10 repelling beads joined by 9 springs into a tree

Classical beads a to j move in three dimensions. Each of the springs ab, bc, cd, ce, cf, cg, ch, ci, cj has the energy r²/2, and each of the 45 pairs of beads adds 1/r, r being their distance. Springs can cross. Enclose the lowest energy E₀.

Bounds are rounded outwards (lower ones down, upper ones up), the best c down, and energies in other dimensions up. Unless stated otherwise, gaps come from the printed bounds.

For any w > 0, 1/r ≥ m(w) − wr²/2 with m = (3/2)w^(1/3), and equality at w = 1/r³. Giving each pair a weight w leaves Σ m(w) plus a quadratic form in the positions, with the matrix Ω = L − L(w), where L is the springs' graph Laplacian and L(w) that of the weights. So Ω ⪰ 0 proves E₀ ≥ Σ m(w).

Equal weights. The degrees are 1, 2, 8, 1, 1, 1, 1, 1, 1, 1, and det(λ − L) = λ(λ − 1)⁶(λ³ − 12λ² + 28λ − 10). Its lowest nonzero root, 0.43546, must cover the eigenvalue 10w of L(w), so w = 0.04354 (rounded down) and E₀ ≥ 23.74.

Paths. There are 9, 29, 7 pairs at graph distances D = 1, 2, 3. Try w = c/D³. By Cauchy–Schwarz a pair's r² is at most D times the sum of r² along a shortest path, so it loads each spring there by c/D², shared equally among such paths. The loads, divided by c, are
bc: 1 + 8/4 + 7/9 = 3.7778
cd ce cf cg ch ci cj: 1 + 7/4 + 1/9 = 2.8611
ab: 1 + 1/4 + 7/9 = 2.0278
Loads up to 1 keep Ω ⪰ 0, so c ≈ 0.2647. The unrounded c gives m ≈ 0.9631, 0.4816, 0.3210 and E₀ ≥ 24.88. Testing Ω directly allows c = 0.3934, for 28.39.

Free weights. E is convex in the Gram matrix of the beads, so its minimum in 9 dimensions is easy to find, and its unrounded distances give the best w, here rounded down.
pairs | D | r | w | m | r in 3D
ab | 1 | 1.243 | 0.52 | 1.2062 | 1.25
bc | 1 | 1.792 | 0.173 | 0.8358 | 1.84
cd ce cf cg ch ci cj | 1 | 1.496 | 0.298 | 1.0019 | 1.49–1.54
ac | 2 | 3.035 | 0.0357 | 0.4939 | 3.09
bd be bf bg bh bi bj | 2 | 2.540 | 0.061 | 0.5905 | 2.05–3.23
de df dg dh di dj ef eg eh ei ej fg fh fi fj gh gi gj hi hj ij | 2 | 2.244 | 0.0884 | 0.6682 | 1.73–2.87
ad ae af ag ah ai aj | 3 | 3.625 | 0.0209 | 0.4132 | 3.07–4.45
Ω has the diagonal 0.298, 0.88, 5.705, 0.09, 0.09, 0.09, 0.09, 0.09, 0.09, 0.09, and exact elimination finds only the positive pivots 0.298, 0.107, 0.159, 0.001, 0.001, 0.001, 0.001, 0.0009, 0.0007. So E₀ ≥ 30.60. Weights of 14 digits (<0.01 s) give 30.62, and with the best of 150 descents in 3D,
30.62 ≤ E₀ ≤ 31.45.

Relative to the upper bound, the gap is 25% with equal weights, 21% with paths, 9.7% with the best c and 2.6% with free weights. The relaxed optimum spans 7 dimensions (numerically), with Σx² = 12.1, 2.52, 2.52, 2.52, 2.52, 2.52, 2.52 along its principal axes. The trial has Σx² = 15.8, 6.35, 5.90. Of the gap, from unrounded values, under 0.1% is the quadratic form Ω, and the tangents lose over 99.9%, led by the rows of de (73.9%), bd (17.5%) and ad (8.2%). The best energies found in 1D (41.50) and in 2D (33.22) obey the same bound.